An electron and a repulsive charge in a hard sphere with an electric field and a magnetic field

In atomic units and without spin, H = ½(p + A)² + 1/r + 10z, with A = 4(−y, x, 0), in the continuum ball r < 1, with ψ = 0 at its wall. Enclose E, the lowest level with L_z = −1. Levels are counted within that sector.

Bounds are rounded outwards (lower ones and floors down, upper ones up). Gaps come from the printed numbers.

Split off U = 10z + 8(x² + y²), which is at least −10 in the ball. The rest, including 4L_z, separates, and local energies bound its first levels:
level | orbital | at least | with U = −10
1 | 2p | 7.92 | −2.08
2 | 3d | 14.23 | 4.23
3 | 4f | 21.92 | 11.92
4 | 3p | 28.17 | 18.17

Try f = r(1 − r)Y(1, −1), where Y(ℓ, m) are normalized spherical harmonics with Condon–Shortley signs.
  zY(1, −1) = r[(√5/5)Y(2, −1)], and ⟨r⟩ = 5/8.
  (x² + y²)Y(1, −1) = r²[(4/5)Y(1, −1) − (2√14/35)Y(3, −1)], and ⟨r²⟩ = 5/12.
With ⟨½p²⟩ = 21/2 and ⟨1/r⟩ = 7/4, E ≤ 10.5 + 1.75 − 4 + 8/3 ≤ 10.92, and the variance is 45.63. Temple's bound E ≥ ⟨H⟩ − variance/(ρ − ⟨H⟩) needs a floor ρ under level 2 but above ⟨H⟩, and 4.23 is too low.

To raise it, replace U by sU − 10(1 − s), so that every level rises with s. A floor ρ for one level then stays valid at larger s. There, each negative root of (H − ρ)v = μ(H − ρ)²v in a basis gives a floor ρ + 1/μ for one of the levels below (Lehmann). With 105 polynomials, and each s chosen beforehand from their Ritz values:
s | floor used | new floors, from level 1 | seconds, given the matrices
0.45 | 18.17 for level 4 | 3.25, 9.60, 17.34 | 0.006
1 | 17.34 for level 3 | 9.00, 16.05 | 0.005
With ρ = 16.05 as the floor for level 2, the single function f gives about 10.917 − 45.63/5.133, so E ≥ 2.0. Two orthogonal functions, each normalized, do better:
function | row of H | row of H² | coefficient
r(1 − r)Y(1, −1) | 10.917, 3.369 | 164.81, 258.46 | 5
r(1 − r)(r − 5/8)Y(1, −1) | 3.369, 33.481 | 258.46, 1688.46 | −1
That mixture has ⟨H⟩ ≈ 272.716/26 ≈ 10.489, ⟨H²⟩ ≈ 3224.11/26 ≈ 124.00 and variance 14.0, so 7.9 ≤ E ≤ 10.5.

Lehmann's lower bound is Temple's for the best mixture. Here it and Ritz's upper bound use polynomials in r, x, y and z that vanish at the wall, and Δ ≈ 7.05 is the distance to level 2.
degree | functions | Lehmann from 16.05 | Ritz | gap/Δ | seconds, given the matrices
2 | 1 | 2.0 | 11.0 | 1.3 | 0.003
3 | 3 | 8.1 | 9.6 | 0.21 | 0.004
4 | 6 | 8.81 | 9.11 | 0.043 | 0.004
5 | 10 | 8.998 | 9.021 | 0.0033 | 0.004
6 | 15 | 9.0065 | 9.0103 | 5.4e-4 | 0.004
8 | 28 | 9.009287 | 9.009374 | 1.2e-5 | 0.004
10 | 45 | 9.00936941 | 9.00936970 | 4.1e-8 | 0.005
The first floor, 4.23, is below E itself.

The best function has ⟨z⟩ ≈ −0.239 (f has 0) and ⟨x² + y²⟩ ≈ 0.266 (f has 0.333), and its largest weights are 0.8160 on Y(1, −1), 0.1639 on Y(2, −1), 0.0187 on Y(3, −1), 0.0013 on Y(4, −1) and 6.2e-5 on Y(5, −1) (uncertified).

Scaling the applied fields:
factor | steps in s | level 2's floor before | after | lower | upper
0.1 | 1 | 16.83 | 17.85 | 11.5390 | 11.5391
0.3 | 1 | 14.03 | 17.20 | 10.8374 | 10.8375
0.7 | 2 | 8.43 | 16.33 | 9.6960 | 9.6961
1 | 2 | 4.23 | 16.05 | 9.0093 | 9.0094
1.3 | 4 | 0.03 | 16.07 | 8.4018 | 8.4019